An electron in a tetragonal nanocrystal with 24 facets

In nm, the crystal is cut out by x + z ≤ 5, x + y + z ≤ 7 and x + 2z ≤ 7, with their images under all sign changes and the exchange of x and y. Bound the lowest eigenvalue λ of the continuum −∇² with hard walls, and the confinement energy 38.1λ/m meV for an effective mass of m = 0.067 electron masses.

Bounds are rounded outwards (lower ones down, upper ones up). Gaps, percentages and energies in meV come from the printed bounds.

facet | copies | corners | area | distance from (0, 0, 0) | copies×area/distance
x + z = 5 | 8 | (5, −2, 0), (5, 2, 0), (3, 2, 2), (3, −2, 2) | 8√2 | 5√2/2 | 128/5
x + y + z = 7 | 8 | (5, 2, 0), (2, 5, 0), (2, 3, 2), (7/3, 7/3, 7/3), (3, 2, 2) | 25√3/6 | 7√3/3 | 100/7
x + 2z = 7 | 8 | (7/3, −7/3, 7/3), (3, −2, 2), (3, 2, 2), (7/3, 7/3, 7/3), (0, 0, 7/2) | 25√5/6 | 7√5/5 | 500/21

The volume is 320/3 + 700/9 + 700/9 = 2360/9, and a ball of that volume has a lower level (Faber–Krahn), so λ ≥ 0.6260. A trial state that is constant on scaled copies of the surface gives λ ≤ π²Σ(area/distance)/(3×volume) ≈ π²×63.695/(3×262.22), at most 0.7992.

The section at height z or −z has the area S = 82 − 28z + 2z² for 0 ≤ z ≤ 2, 98 − 28z − 2z² for 2 ≤ z ≤ 7/3 and 196 − 112z + 16z² for 7/3 ≤ z ≤ 7/2. By Faber–Krahn in the plane it costs at least V = (2.4048255…)²π/S, so the lowest level of −f″ + Vf is a lower bound. With each slab's least V, integrate −f″ + Vf = 0.56f downwards from f(7/2) = 0:

down to z | largest S | V ≥ | −f′/f
3.4 | 0.1600 | 113 | 13.5
3.2 | 1.440 | 12.6 | 4.67
3 | 4.000 | 4.54 | 2.88
2.8 | 7.840 | 2.31 | 2.06
2.6 | 12.96 | 1.40 | 1.58
2.4 | 19.36 | 0.938 | 1.26
2.2 | 26.72 | 0.679 | 1.03
2 | 34.00 | 0.534 | 0.847
1.8 | 38.08 | 0.477 | 0.710
1.6 | 42.32 | 0.429 | 0.598
1.4 | 46.72 | 0.388 | 0.504
1.2 | 51.28 | 0.354 | 0.420
1 | 56.00 | 0.324 | 0.344
0.8 | 60.88 | 0.298 | 0.272
0.6 | 65.92 | 0.275 | 0.204
0.4 | 71.12 | 0.255 | 0.137
0.2 | 76.48 | 0.237 | 0.070
0 | 82.00 | 0.221 | 0.0021

With no node and f still growing at the middle, λ ≥ 0.56. Among states even under x → −x, y → −y and z → −z, Liu's Crouzeix–Raviart bound (10592 faces) puts the first two levels above 0.667 and 1.74. Given the second, Lehmann–Goerisch turns each Ritz upper bound into a lower one, here with polynomials on 89 tetrahedra:

degree | functions | lower | upper | gap/upper | time
2 | 123 | 0.698 | 0.711 | 1.8% | 30 ms
3 | 407 | 0.70279 | 0.70339 | 0.085% | 50 ms
4 | 958 | 0.70299 | 0.70315 | 0.023% | 0.1 s
6 | 3217 | 0.703059 | 0.703085 | 0.0037% | 0.6 s

With 0.703059 ≤ λ ≤ 0.703085, the energy is 399.799 to 399.815 meV, of which Faber–Krahn proves 89% and the slices 80%. The lowest level that is odd under x → −x lies in [1.26540, 1.26580], by the same method, so it is 319.76 to 320.01 meV higher. The lowest level that is odd under z → −z lies in [1.75454, 1.75516], by the same method, so it is 597.91 to 598.29 meV higher.